A two-dimensional donor in a 60° sector with a Neumann wall: local-energy bounds

In effective atomic units, H = −½∇² − 1/r acts in the 2D continuum region r < 8, 0 < φ < π/3, with ∂ψ/∂r = 0 at r = 8 and ψ = 0 on the flat part of the boundary. Bound E, the lowest level with the angular factor sin 3φ, from both sides. Levels are counted within that sector.

Bounds are rounded outwards (lower ones down, upper ones up). Gaps come from the printed numbers.

The angular factor is an eigenfunction of the angular Laplacian with eigenvalue −9. Put r = 8x and write the radial function as r³ f(x). On 0 < x < 1,
  Hf = [−x f″ − 7f′ − 16f]/(128x).
The boundary condition is f′(1) = −3f(1). If f > 0 inside, E lies between the extremes of the local energy e = Hf/f (Barta). For e to stay finite, f needs f′(0) = −(16/7)f(0) (the cusp).

For f = a₀ + a₁x + a₂x² that means 16a₀ + 7a₁ = 0 and 3a₀ + 4a₁ + 5a₂ = 0, so f = 35 − 80x + 43x². It has a zero between 0 and 3/4, since f(3/4) = −13/16, and gives no bound.

Degree 4 allows:
  f = 21 − 48x + 53x² − 32x³ + 8x⁴,
  f′ = −48 + 106x − 96x² + 32x³,
  f″ = 106 − 192x + 96x²,
  128x·Hf = −80x + 16x² + 192x³ − 128x⁴,
  e = (−5 + x + 12x² − 8x³)/(168 − 384x + 424x² − 256x³ + 64x⁴).
Expand both polynomials in x^j(1 − x)^(4 − j):
j | numerator | denominator | ratio
0 | −5 | 168 | −0.0298
1 | −19 | 288 | −0.0660
2 | −15 | 280 | −0.0536
3 | −1 | 112 | −0.0089
4 | 0 | 16 | 0.0000
The denominators are positive, so f has no other zero and e is a weighted mean of the ratios. Rows 1 and 4 prove −0.0660 ≤ E ≤ 0.0000. Subdivision sharpens that to −0.0474 ≤ E ≤ 0.0000, with e least near x = 0.42.

Degree 7 does better:
  f = 644 − 1472x + 1572x² − 1066x³ + 519x⁴ − 188x⁵ + 47x⁶ − 6x⁷,
  f′ = −1472 + 3144x − 3198x² + 2076x³ − 940x⁴ + 282x⁵ − 42x⁶,
  f″ = 3144 − 6396x + 6228x² − 3760x³ + 1410x⁴ − 252x⁵,
  128x·Hf = −1600x + 3630x² − 3704x³ + 2036x⁴ − 376x⁵ − 206x⁶ + 96x⁷,
  e = (−800 + 1815x − 1852x² + 1018x³ − 188x⁴ − 103x⁵ + 48x⁶)/(41216 − 94208x + 100608x² − 68224x³ + 33216x⁴ − 12032x⁵ + 3008x⁶ − 384x⁷).
Expand both polynomials in x^j(1 − x)^(7 − j):
j | numerator | denominator | ratio
0 | −800 | 41216 | −0.019410
1 | −3785 | 194304 | −0.019480
2 | −7762 | 400896 | −0.019362
3 | −9017 | 464256 | −0.019422
4 | −6336 | 324800 | −0.019507
5 | −2654 | 136768 | −0.019405
6 | −620 | 32000 | −0.019375
7 | −62 | 3200 | −0.019375
Rows 4 and 2, rounded outwards, prove −0.019508 ≤ E ≤ −0.019361. Subdivision sharpens that to −0.019434 ≤ E ≤ −0.019375, with e least near x = 0.62.

The next level in the sector is Δ ≈ 0.295 higher. Polynomials fitted to flatten e about a numerical solution's energy, checked exactly, give:
degree | lower | upper | gap/Δ | seconds
4 | −0.026 | −0.012 | 0.047 | 0.007
6 | −0.01946 | −0.01935 | 3.7e-4 | 0.01
8 | −0.01940426 | −0.01940381 | 1.5e-6 | 0.01
10 | −0.0194040395 | −0.0194040383 | 4.1e-9 | 0.02

At E ≈ −0.01940 the eigenfunction's series begins 1 − 2.29x + 2.44x² − 1.66x³ + 0.814x⁴ − 0.312x⁵, and f/644 begins 1 − 2.29x + 2.44x² − 1.66x³ + 0.806x⁴ − 0.292x⁵. The printed f of degree 7 has ⟨r⟩ ≈ 6.464, against 6.464 for the eigenfunction (both uncertified). Its bounds are 2.0e-4 Δ apart, while its mean energy is only 3.9e-9 Δ above E (from unrounded values).

Local-energy bounds on the same level as the outer wall moves:
outer wall's r | lower | upper
5.6 | 0.05825 | 0.05826
7.2 | −0.00412 | −0.00411
8 | −0.01941 | −0.01940
10.4 | −0.04039 | −0.04038
The level crosses zero between r = 5.6 and 7.2.